A moment bootstrap for the t–J model on the square lattice with diagonal bonds at n = 7/8

Spin-½ electrons move on an infinite two-dimensional lattice, and the operators c are projected so that no site is doubly occupied. The bond vectors, in the lattice basis, are of two types:
  α (sides): (1,0), (0,1), with t = −1, J = 1
  β (diagonals): (1,1), (1,−1), with t = 0.3, J = 0.09
Each site has eight bonds.

  H = Σ_bonds [−t T_ij + J(S_i·S_j − (1/4) n_i n_j)],

with T_ij = Σ_σ (c†_iσ c_jσ + h.c.), n_i = n_i↑ + n_i↓ and S_i the spin at i. There are n = 7/8 electrons per site, and e is the ground-state energy per site. Which families of operators raise the lower bound on e most?

Bounds on e are rounded outwards (lower ones down, upper ones up), and a tiny safety margin can shift even round values. Gaps and percentages come from the rounded bounds.

For any operators O_a, the matrix ⟨O_a† O_b⟩ is positive semidefinite. The expectation values (moments) of a ground state averaged over the symmetries of H obey this. So the least energy of all symmetric moments that do, and that have the given density, is a lower bound, which a sum of squares certifies. Sites are named by position, so 10 is the site at (1,0). The equation of motion
  [c↑(11), H] = −0.3 [c↑(00) + c↑(02) + c↑(20) + c↑(22)] + [c↑(01) + c↑(10) + c↑(12) + c↑(21)] − 0.0225 [n(00) + n(02) + n(20) + n(22)] c↑(11) + 0.045([S(00) + S(02) + S(20) + S(22)]·σ c(11))↑ + 0.15 n(11) [c↑(00) + c↑(02) + c↑(20) + c↑(22)] − 0.3(S(11)·σ [c(00) + c(02) + c(20) + c(22)])↑ − 0.25 [n(01) + n(10) + n(12) + n(21)] c↑(11) + 0.5([S(01) + S(10) + S(12) + S(21)]·σ c(11))↑ − 0.5 n(11) [c↑(01) + c↑(10) + c↑(12) + c↑(21)] + (S(11)·σ [c(01) + c(10) + c(12) + c(21)])↑
suggests which O to try, with σ the Pauli matrices.

Positive density matrices on single bonds, kept throughout, give e ≥ −2.2851. At that optimum the amplitudes g = ⟨c†_i↑ c_j↑⟩ around a site have Σg² = 8 × 0.0625² ≈ 0.031, within Pauli's limit ⟨n↑⟩(1 − ⟨n↑⟩) = 0.438 × 0.562 ≈ 0.246. Operators are taken from windows: those of radius 0 to 3, counted in bonds, around the sites 00 01 02 10 11 hold 5, 19, 41 and 71 sites. Taking as O every c_i and c†_i in the largest window gives −2.1574. That optimum has Σg² = 4 × 0.061² + 4 × 0.002² ≈ 0.015. The site is empty, spin up or spin down with probabilities 0.125, 0.4375 and 0.4375, and Cauchy–Schwarz limits Σg² to 0.125 × 0.4375 ≈ 0.055. With windows of radius 0, 1, 2 and 3 this bound is −2.1601, −2.1601, −2.1589 and −2.1574.

Upper bounds come from trial states. Uncorrelated sites, filled at random, have energy about −0.4173. A Fermi sea with one fixed spin direction on each site (hardly any net spin) gives e ≤ −0.8880. Separate strips holding 13/16 of the bonds, in matrix-product states of bond dimension 120, give e ≤ −1.1643. A gap is the distance from a lower bound to −1.1643, relative to the energy −0.4173 + 1.1643 = 0.7470 gained over the uncorrelated sites.

Each round now tries every remaining family and keeps the best. One-site operators fill the window of radius 1, and the others that of radius 0, which has 8 bonds. Here a pair i, j is a bond; a triple i, j, k is any three connected sites; l is two bonds from i; ñ_i = n_i − 2/3. Adjoints and all spin components are included. The 4-site ρ is the density matrix of the sites 00 01 10 11. Each entry is the rise of the rounded lower bound, in percent of the distance 0.9931 from −2.1574 to the upper bound, and 0 stands for anything under 0.05.
family | new moments at first | round 1 | round 2 | round 3 | round 4
{n_i, S_i, c†_i c_j} | 86 | 53.7 | 0.2 | 0.1 | 0
c_i c_j | 23 | 0 | 0 | 0 | 0
ñ_i c_j | 128 | 2.1 | 1.7 | 1.8 | kept
S_i c_j | 149 | 70.1 | kept | kept | kept
S_i S_j | 20 | 45.8 | 0 | 0 | 0
c†_i c_j c_k | 1136 | 0.7 | 2.9 | kept | kept
c_i c_j c_k | 194 | 0 | 0 | 0.5 | 0.4
ñ_i c_l | 111 | 0 | 0 | 0.1 | 0
S_i c_l | 114 | 0.1 | 1.5 | 1.0 | 0.7
4-site ρ | 22 | 52.2 | 0.1 | 0.1 | 0
Once S_i c_j is in, the gain from c†_i c_j c_k grows from 0.7% to 2.9%. Once S_i c_j is in, the gain from S_i c_l grows from 0.1% to 1.5%. Most of what {n_i, S_i, c†_i c_j} offered in round 1 is also supplied by S_i c_j. Most of what 4-site ρ offered in round 1 is also supplied by S_i c_j.

In the ladder each row adds to those above it. The last columns are some uncertified means at one optimum. Sums and limits use their unrounded values.
added | moments | largest matrix | seconds for this solve alone | lower bound | gap | T_ij on α | S_i·S_j on α | n_i n_j on α | T_ij on β | S_i·S_j on β | Σg² | its Cauchy–Schwarz limit
bonds only | 7 | 2 | <0.1 | −2.2851 | 150% | −0.250 | −0.563 | 0.750 | 0.250 | −0.563 | 0.031 | 0.055
c_i | 48 | 71 | 0.2 | −2.1574 | 133% | −0.246 | −0.564 | 0.752 | 0.008 | −0.653 | 0.015 | 0.055
S_i c_j | 197 | 87 | 0.5 | −1.4615 | 40% | −0.180 | −0.330 | 0.783 | 0.068 | 0.152 | 0.009 | 0.055
c†_i c_j c_k | 1293 | 141 | 6 | −1.4326 | 36% | −0.169 | −0.324 | 0.776 | 0.081 | 0.139 | 0.009 | 0.055
ñ_i c_j | 1400 | 157 | 7 | −1.4149 | 34% | −0.169 | −0.316 | 0.772 | 0.080 | 0.135 | 0.009 | 0.055
S_i c_l | 1497 | 161 | 7 | −1.4078 | 33% | −0.168 | −0.314 | 0.774 | 0.080 | 0.141 | 0.009 | 0.055
all the others at once | 1646 | 165 | 10 | −1.3777 | 29% | −0.182 | −0.284 | 0.769 | 0.081 | 0.119 | 0.010 | 0.055
A spin with eight neighbours has Σ_j S_i·S_j ≥ −2.5. In the row 'c_i', a site holds a spin with probability 0.875, which allows −2.188, yet the sum is −4.870. The later rows respect this to 0.01.

From the bound −1.4078 after round 4, leaving out S_i c_j costs 0.7041; c_i costs 0.0588; c†_i c_j c_k costs 0.0199; ñ_i c_j costs 0.0146; S_i c_l costs 0.0071.

The gap 0.2134 of the best bound splits among the terms of H by the difference of their uncertified means:
term | coefficient per site | mean in the bound | in the best trial state | part of the gap
T_ij on α bonds | 2 | −0.1819 | −0.1325 | 0.0988
S_i·S_j on α bonds | 2 | −0.2838 | −0.2252 | 0.1172
n_i n_j on α bonds | −0.5 | 0.7693 | 0.7673 | 0.0010
T_ij on β bonds | −0.6 | 0.0807 | 0.0731 | 0.0046
S_i·S_j on β bonds | 0.18 | 0.1190 | 0.0720 | −0.0085
n_i n_j on β bonds | −0.045 | 0.7715 | 0.7650 | 0.0003

Result: −1.3777 ≤ e ≤ −1.1643, a gap of 29%. The best mean-field energy found, −0.8880, is too high by 0.2763 to 0.4897.